Hydrogen in a hard sphere with a square-planar field

In atomic units and without spin, H = ½p² − 1/r + 0.03(x⁴ − 6x²y² + y⁴) in the continuum ball r < 3, with ψ = 0 at its wall. Enclose E, the lowest level with L_z ≡ 2 mod 4, odd parity in y and odd parity in z. Levels are counted within that sector.

Bounds are rounded outwards (lower ones and floors down, upper ones up). Gaps come from the printed numbers.

Split off U = 0.03(x⁴ − 6x²y² + y⁴), which is at least −2.43 in the ball. The rest separates, and local energies bound its first levels:
level | orbital (m) | at least | with U = −2.43
1 | 4f (2) | 2.203 | −0.227
2 | 6h (2) | 4.398 | 1.968
3 | 5f (2) | 5.405 | 2.975
4 | 8k (2) | 7.109 | 4.679

Try f = r³(3 − r)Y(3, 2), where Y(ℓ, m) are normalized spherical harmonics with Condon–Shortley signs, taken real and going as sin mφ.
  (x⁴ − 6x²y² + y⁴)Y(3, 2) = r⁴[−(8/33)Y(3, 2) + (16√11/429)Y(5, 2) + (4√858/429)Y(7, 6) − (0.022839)Y(7, 2)], and ⟨r⁴⟩ = 2673/91.
With ⟨½p²⟩ = 55/18 and ⟨1/r⟩ = 11/24, ⟨H⟩ ≈ 55/18 − 11/24 − 0.21363, so E ≤ 2.384, and the variance is 4.552. Temple's bound E ≥ ⟨H⟩ − variance/(ρ − ⟨H⟩) needs a floor ρ under level 2 but above ⟨H⟩, and 1.968 is too low.

To raise it, replace U by sU − 2.43(1 − s), so that every level rises with s. A floor ρ for one level then stays valid at larger s. There, each negative root of (H − ρ)v = μ(H − ρ)²v in a basis gives a floor ρ + 1/μ for one of the levels below (Lehmann). With 100 polynomials, and each s chosen beforehand from their Ritz values:
s | floor used | new floors, from level 1 | seconds, given the matrices
0.7 | 4.679 for level 4 | 1.361, 3.543, 4.577 | 0.006
1 | 4.577 for level 3 | 2.037, 4.211 | 0.004
With ρ = 4.211 as the floor for level 2, the single function f gives E ≥ 2.3836 − 4.552/1.827 ≥ −0.2. Three orthogonal functions, each normalized, do better:
function | row of H | row of H² | coefficient
r³(3 − r)Y(3, 2) | 2.3836, 1.2477, 0.2739 | 10.2339, 23.2714, 3.5595 | 100
r³(3 − r)(r − 9/4)Y(3, 2) | 1.2477, 6.7307, 0.2280 | 23.2714, 95.1923, 5.4191 | −25
r⁷(3 − r)Y(7, 6) | 0.2739, 0.2280, 9.1042 | 3.5595, 5.4191, 146.6121 | −1
That mixture has ⟨H⟩ ≈ 21769.9117/10626 ≈ 2.0487, ⟨H²⟩ ≈ 45182.8546/10626 ≈ 4.2521 and variance 0.0549, so 2.023 ≤ E ≤ 2.049.

Lehmann's lower bound is Temple's for the best mixture. Here it and Ritz's upper bound use polynomials in r, x, y and z that vanish at the wall, and Δ ≈ 2.17 is the distance to level 2.
degree | functions | Lehmann from 4.211 | Ritz | gap/Δ | seconds, given the matrices
4 | 1 | −0.2 | 2.4 | 1.2 | 0.004
5 | 2 | 2.020 | 2.051 | 0.014 | 0.007
6 | 4 | 2.022 | 2.049 | 0.012 | 0.006
7 | 6 | 2.026 | 2.047 | 0.0097 | 0.006
8 | 10 | 2.0324 | 2.0400 | 0.0035 | 0.005
10 | 20 | 2.03710 | 2.03724 | 6.5e-5 | 0.006
12 | 35 | 2.037161 | 2.037215 | 2.5e-5 | 0.008
14 | 56 | 2.03720584 | 2.03720615 | 1.4e-7 | 0.008
The first floor, 1.968, is below E itself.

The best function has ⟨x⁴ − 6x²y² + y⁴⟩ ≈ −6.12 (f has −7.12), and its largest weights are 0.9961 on Y(3, 2), 0.0020 on Y(5, 2), 0.0018 on Y(7, 6), 3.0e-5 on Y(7, 2) and 1.9e-6 on Y(11, 10) (uncertified).

Scaling the applied field:
factor | steps in s | level 2's floor before | after | lower | upper
0.1 | 1 | 4.155 | 4.382 | 2.18845 | 2.18846
0.3 | 1 | 3.669 | 4.347 | 2.15713 | 2.15714
0.7 | 1 | 2.697 | 4.272 | 2.09067 | 2.09068
1 | 2 | 1.968 | 4.211 | 2.03720 | 2.03721
1.3 | 2 | 1.239 | 4.145 | 1.98033 | 1.98034